Temple and Schur bounds for Mn₄ as a square with coupled diagonals

All 4 sites are Mn³⁺ (s = 2). H = Σ J Sᵢ·Sⱼ over 6 bonds (model values, cm⁻¹):
J = 11 on 1–2, 3–4
J = 10 on 1–4, 2–3
J = 5 on 2–4
J = 4 on 1–3
Bound E(S), the lowest energy of total spin S, and find the ground state's spin.

Bounds are rounded outwards (lower ones down, upper ones up), and the squared elements w and the terms of Schur's sum are rounded up. Errors and differences come from the printed numbers.

With S(…) summing spins, H is H₀ = 4 S₁·S₃ + 5 S₂·S₄ + 10 S(1,3)·S(2,4) plus V = S₁·S₂ + S₃·S₄. If S(1,3) and S(2,4) have spins a and b, H₀ has Kambe's levels ε = −3 a(a+1) − 2.5 b(b+1) + 5 S(S+1) − 54. Piece by piece,
  S₁·S₂ ≥ −2×(2 + 1) = −6
  S₃·S₄ ≥ −2×(2 + 1) = −6
So V ≥ −6 − 6 = −12.

By Weyl, a sector's nth level is at least its nth ε − 12; ρ is this bound for n = 2. Its first Kambe state has ⟨H⟩ = η ≥ E, where each bond of V adds J × projection factors × the dot product of the groups it joins. V's squared elements w to other states follow from 6j symbols, and only nonzero ones are listed. Temple gives E ≥ η − Σw/(ρ − η) if η < ρ. The Schur complement gives E ≥ L if L < ρ and Σ w/(ε − 12 − L) ≤ η − L.

S = 0, 5 multiplets: (a, b) = (4, 4) at ε = −164, (3, 3) at −120, (2, 2) at −87, (1, 1) at −65, …
  η = −164 + 1×(1/2)×(1/2)×(−20) + 1×(1/2)×(1/2)×(−20) = −174, and ρ = −132.
  To (3, 3) at −120: w = (1 + 1)²×9/7 < 5.1429
  Temple: E ≥ −174 − 5.1429/42 ≥ −174.123.
  Schur: L = −174.123 works, as 5.1429/42.123 ≤ 0.1221 ≤ 0.123.

S = 1, 12 multiplets: (a, b) = (4, 4) at ε = −154, (4, 3) at −134, (3, 4) at −130, (3, 3) at −110, …
  η = −154 + 1×(1/2)×(1/2)×(−19) + 1×(1/2)×(1/2)×(−19) = −163.5, and ρ = −146.
  To (3, 3) at −110: w = (1 + 1)²×135/112 < 4.822
  Temple: E ≥ −163.5 − 4.822/17.5 ≥ −163.776.
  Schur: L = −163.616 works, as 4.822/41.616 ≤ 0.1159 ≤ 0.116.

Diagonalization certifies −174.107342 ≤ E(0) ≤ −174.107341. Errors from that upper end, relative to η − E ≈ −174 + 174.107341 = 0.107341, with Schur and Ritz keeping the lowest Kambe states exactly:
  Weyl: ≥ −176 (1763%)
  Temple: ≥ −174.123 (15%)
  1 state: ≥ −174.123 (15%), ≤ −174 (100%)
  2 states: ≥ −174.107393 (0.048%), ≤ −174.10690 (0.41%)
  3 states: ≥ −174.107342 (<0.01%), ≤ −174.107340 (<0.01%)
Second-order perturbation theory, −174 − 5.1429/44 ≈ −174.1169, is too low by 8.9% of η − E.

For other spins Weyl gives E(2) ≥ −146 from (4, 4), E(3) ≥ −116 from (4, 4), E(4) ≥ −76 from (4, 4), and no less for the rest. So S = 0 is lowest, by between −163.616 + 174.107341 = 10.491341 and −163.5 + 174.107342 = 10.607342 cm⁻¹.